Stability against breakup of t K⁺ π⁻ π⁻

Four point charges move in continuous three-dimensional space, with H = Σ pᵢ²/2mᵢ + Σᵢ<ⱼ qᵢqⱼ/rᵢⱼ and ħ = 1. Particles 1 to 4 are t, K⁺, π⁻, π⁻, with charges +1, +1, −1, −1 and masses 26.58, 4.672, 1.321, 1.321 in muon masses, so that energies are in muonic hartree. Only Coulomb forces act, and nothing decays. E is the bottom of the spectrum, at zero total momentum, with identical particles symmetric in space. Labels such as 13 name groups of particles. Is there a bound state, and by how much?

All bounds are rounded outwards (lower ones down, upper ones up), with T and the required −V rounded up. Percentages come from the printed numbers and, except the first trial function's, are rounded down.

By the HVZ theorem the continuum starts at the lowest breakup into two fragments. A trial energy proves binding only against lower bounds on those. A fragment with no attraction counts as 0, and a pair with attraction −g/r and ν = 1/mᵢ + 1/mⱼ has −g²/(2ν). Triples are bounded below by a verified local energy (Barta) or by their pairs. Upper bounds come from Gaussians or from their own breakups. Rounded outwards:
13 (t π⁻), 14: g = 1, ν = 1/26.58 + 1/1.321, energy [−0.62923, −0.62922]
23 (K⁺ π⁻), 24: g = 1, ν = 1/4.672 + 1/1.321, energy [−0.51492, −0.51491]
123 (t K⁺ π⁻), 124: [−0.64273, −0.64018], at least 1.7% below its pair 13
134 (t π⁻ π⁻): [−0.66561, −0.66235], at least 5.2% below its pair 13
234 (K⁺ π⁻ π⁻): [−0.54203, −0.53871], at least 4.6% below its pair 23

The breakups, up to symmetry, are:
fragments | their charges | energy
13 + 24 | 0, 0 | [−1.14415, −1.14413]
134 + 2 | −1, +1 | [−0.66561, −0.66235]
123 + 4 | +1, −1 | [−0.64273, −0.64018]
234 + 1 | −1, +1 | [−0.54203, −0.53871]
12 + 34 | +2, −2 | 0
The lowest is 13 + 24.

A first trial function is exp(−Σ aᵢⱼrᵢⱼ²), with a₁₃ = a₁₄ = 0.20, a₂₃ = a₂₄ = 0.12 and the rest zero. Its kinetic energy is (3/2)Σaν ≈ (3/2)(2 × 0.20 × 0.7946 + 2 × 0.12 × 0.9710) ≈ 0.826. Each ⟨1/r⟩ is √(8/(πΩ)), where Ω is the pair's resistance in a network of conductances aᵢⱼ: Ω₁₂ = 6.667, Ω₁₃ = Ω₁₄ = 4.062, Ω₂₃ = Ω₂₄ = 5.729, Ω₃₄ = 6.250. The potential energy is 0.6180 − 2 × 0.7918 − 2 × 0.6667 + 0.6383 ≈ −1.661. The total, about −0.835, is 27% short of −1.14415.

Sums of such Gaussians, symmetrized and with every aᵢⱼ locally optimized as a random search adds terms, under a growing cap on their widths, give in ball arithmetic the upper bounds U. Margins are relative, and rounded down.
Gaussians | U | margin below −1.14415 | seconds
1 | −0.984 | −14.0% | 0.06
3 | −1.133 | −0.975% | 0.2
8 | −1.198 | 4.70% | 0.6
20 | −1.21549 | 6.23% | 2.3
60 | −1.21893 | 6.53% | 6.0
200 | −1.21922 | 6.56% | 23

U first passes −1.14415 with eight Gaussians. The system is bound, by at least 0.0750. A separate comparison with the clamped-nuclei curve of H₂ gives E ≥ −1.3322, so the binding energy is at most 0.189.

In the last trial state (⟨1/r⟩ is rounded so as to raise the energy, and ⟨r⟩ is uncertified):
pairs | qᵢqⱼ | ⟨1/r⟩ | ⟨r⟩ | ⟨r⟩ of the pair alone
12 | +1 | 0.61278 | 1.96 | –
13, 14 | −1 | 0.97593 | 1.60 | 1.19
23, 24 | −1 | 0.83070 | 1.80 | 1.46
34 | +1 | 0.56208 | 2.31 | –
Its potential energy is thus V ≤ −2.4384, and its kinetic energy is found to be T ≤ 1.0339/m₁ + 0.67197/m₂ + 0.68461/m₃ + 0.68461/m₄. For other masses the same state, best dilated, gives E ≤ −V²/(4T). That proves binding if it's below each breakup whose fragments don't have opposite charges, since a 1/r tail binds any that do. For example:
change | T | E ≤ | those breakups ≥ | verdict
m₁ × 0.8 | 1.2290 | −1.2094 | −1.1368 (13 + 24) | bound
m₁ × 1.25 | 1.2115 | −1.2269 | −1.1502 (13 + 24) | bound
m₂ × 0.8 | 1.2552 | −1.1842 | −1.1173 (13 + 24) | bound
m₂ × 1.25 | 1.1905 | −1.2485 | −1.1679 (13 + 24) | bound
m₃ × 0.8 | 1.3488 | −1.1020 | −1.0602 (14 + 23) | bound
m₃ × 1.25 | 1.1156 | −1.3324 | −1.2923 (13 + 24) | bound
m₃ and m₄ × 0.8 | 1.4784 | −1.0054 | −0.9392 (13 + 24) | bound
m₃ and m₄ × 1.25 | 1.0120 | −1.4688 | −1.3874 (13 + 24) | bound
At the original masses it's enough that −V ≥ 2.3623 > √(4 × 1.2193 × 1.14415). The repulsions add up to at most 1.175 and can only raise thresholds, so they could all be 6.4% stronger.

Suppose that only one level of the trial state's symmetry lay below ρ = −1.14415, which isn't proved. With the state's variance of 0.0275 and ρ − U ≥ 0.0750, Temple's inequality would give E ≥ −1.2192204 − 0.0275/0.0750 ≥ −1.586, no better than −1.3322. A further calculation, which weights the residual by the inverse kinetic energy (Lehmann and Goerisch), would give −1.219558. Without the hypothesis, this shows only that some level lies between that value and ρ.